A Jastrow factor for the transverse-field Ising model on a square

Each site has a spin ½ with Pauli matrices X, Y, Z, and a string is a product of these. Enclose the lowest eigenvalue E₀ of
  (a) H = Z₁Z₂ + Z₁Z₄ + Z₂Z₃ + Z₃Z₄ − X₁ − X₂ − X₃ − X₄
  (b) H = 3Z₁Z₂ + 3Z₁Z₄ + 3Z₂Z₃ + 3Z₃Z₄ − 2X₁ − 2X₂ − 2X₃ − 2X₄
  (c) H = 3Z₁Z₂ − 3Z₁Z₄ − 3Z₂Z₃ + 2Z₃Z₄ − X₁ − X₂ − 2X₃ − 2X₄

Bounds are rounded outwards (lower ones down, upper ones up). Percentages come from the rounded numbers as printed.

(a) Call a bond broken if its ZZ term is positive, and let ψ be the product of a factor x for each broken bond. No off-diagonal element of H is positive, so the least value of Hψ/ψ is a lower bound (Barta). Flipping a spin multiplies ψ by x for each of its bonds that breaks, and by 1/x for each that heals. Divide the size of each ZZ coupling into shares for its first and second site. Then Hψ/ψ is a sum over sites of a field term, the coefficient of X times those factors, and a bond term, the shares of the broken bonds minus those of the others. Each site can be minimized separately. Take
bond | x | shares of its two sites
1–2 | 2/3 | 1/2, 1/2
1–4 | 2/3 | 1/2, 1/2
2–3 | 2/3 | 1/2, 1/2
3–4 | 2/3 | 1/2, 1/2
Each line names a site's bonds, and gives its field term plus its bond term for every pattern, in binary order with 1 for broken (00, 01, 10, 11 for two bonds):
  sites 1 (1–2, 1–4), 2 (1–2, 2–3), 3 (2–3, 3–4) and 4 (1–4, 3–4), x = (2/3, 2/3), shares (1/2, 1/2): −4/9 − 1, −1, −1, −9/4 + 1; least −13/9
So E₀ ≥ −13/9 − 13/9 − 13/9 − 13/9 = −52/9 ≥ −5.7778.

For an upper bound, start from the state with X₁ = X₂ = X₃ = X₄ = 1. With c = cos θ and s = sin θ, U = exp(iθG/2) has U†PU = cP + i·sPG if P anticommutes with G. Apply U in turn for
  G = Z₃Y₄, c₁ = 15/17, s₁ = −8/17
  G = Y₁Z₄, c₂ = 15/17, s₂ = −8/17
  G = Y₂Z₃, c₃ = 4/5, s₃ = −3/5
  G = Y₁Z₂, c₄ = 12/13, s₄ = −5/13
Only products of the fixed strings have nonzero means in the starting state, so ⟨Z₁Z₂⟩ = s₁s₂s₃c₄ + c₂s₄ = −8679/18785, ⟨Z₁Z₄⟩ = s₂c₄ + s₁c₂s₃s₄ = −1992/3757, ⟨Z₂Z₃⟩ = s₃ = −3/5, ⟨Z₃Z₄⟩ = s₁ = −8/17, ⟨X₁⟩ = c₂c₄ − s₁s₂s₃s₄ = 2868/3757, ⟨X₂⟩ = c₃c₄ = 48/65, ⟨X₃⟩ = c₁c₃ = 12/17, ⟨X₄⟩ = c₁c₂ = 225/289. This gives ⟨H⟩ = −8679/18785 − 1992/3757 − 3/5 − 8/17 − 2868/3757 − 48/65 − 12/17 − 225/289 ≤ −5.0490.

Hence −5.7778 ≤ E₀ ≤ −5.0490, a gap of 14% of the trial energy's depth below the spectrum's mean (at 0). Numerically (uncertified) E₀ ≈ −5.2263, so the lower bound has 76% of the slack.

(b) Take
bond | x | shares of its two sites
1–2 | 3/5 | 3/2, 3/2
1–4 | 3/5 | 3/2, 3/2
2–3 | 3/5 | 3/2, 3/2
3–4 | 3/5 | 3/2, 3/2
The site terms are
  sites 1 (1–2, 1–4), 2 (1–2, 2–3), 3 (2–3, 3–4) and 4 (1–4, 3–4), x = (3/5, 3/5), shares (3/2, 3/2): −18/25 − 3, −2, −2, −50/9 + 3; least −93/25
So E₀ ≥ −93/25 − 93/25 − 93/25 − 93/25 = −14.88.

For an upper bound, take these blocks side by side (unnormalized, with Z = 1 on ↑):
  |↑⟩ + 6|↓⟩ on site 1, with ⟨X₁⟩ = 12/37, ⟨Z₁⟩ = −35/37
  6|↑⟩ + |↓⟩ on site 2, with ⟨X₂⟩ = 12/37, ⟨Z₂⟩ = 35/37
  |↑⟩ + 6|↓⟩ on site 3, with ⟨X₃⟩ = 12/37, ⟨Z₃⟩ = −35/37
  6|↑⟩ + |↓⟩ on site 4, with ⟨X₄⟩ = 12/37, ⟨Z₄⟩ = 35/37
A term's mean is the product of its parts' means in the blocks. This gives ⟨H⟩ = 3·(−35/37)·(35/37) + 3·(−35/37)·(35/37) + 3·(35/37)·(−35/37) + 3·(−35/37)·(35/37) − 2·(12/37) − 2·(12/37) − 2·(12/37) − 2·(12/37) ≤ −13.3323.

Hence −14.88 ≤ E₀ ≤ −13.3323, a gap of 12% of the trial energy's depth below the spectrum's mean (at 0). Numerically E₀ ≈ −13.5200, so the lower bound has 88% of the slack.

(c) Take
bond | x | shares of its two sites
1–2 | 1/2 | 3/2, 3/2
1–4 | 1/2 | 1/4, 11/4
2–3 | 1/2 | 1/4, 11/4
3–4 | 1/2 | 1, 1
The site terms are
  sites 1 (1–2, 1–4) and 2 (1–2, 2–3), x = (1/2, 1/2), shares (3/2, 1/4): −1/4 − 7/4, −1 − 5/4, −1 + 5/4, −4 + 7/4; least −9/4
  sites 3 (2–3, 3–4) and 4 (1–4, 3–4), x = (1/2, 1/2), shares (11/4, 1): −1/2 − 15/4, −2 − 7/4, −2 + 7/4, −8 + 15/4; least −17/4
So E₀ ≥ −9/4 − 9/4 − 17/4 − 17/4 = −13.

For an upper bound, take these blocks side by side:
  7|↑⟩ + |↓⟩ on site 1, with ⟨X₁⟩ = 7/25, ⟨Z₁⟩ = 24/25
  |↑⟩ + 7|↓⟩ on site 2, with ⟨X₂⟩ = 7/25, ⟨Z₂⟩ = −24/25
  |↑⟩ + 5|↓⟩ on site 3, with ⟨X₃⟩ = 5/13, ⟨Z₃⟩ = −12/13
  5|↑⟩ + |↓⟩ on site 4, with ⟨X₄⟩ = 5/13, ⟨Z₄⟩ = 12/13
This gives ⟨H⟩ = 3·(24/25)·(−24/25) − 3·(24/25)·(12/13) − 3·(−24/25)·(−12/13) + 2·(−12/13)·(12/13) − 7/25 − 7/25 − 2·(5/13) − 2·(5/13) ≤ −11.8843.

Hence −13 ≤ E₀ ≤ −11.8843, a gap of 9.4% of the trial energy's depth below the spectrum's mean (at 0). Numerically E₀ ≈ −12.0212, so the lower bound has 88% of the slack.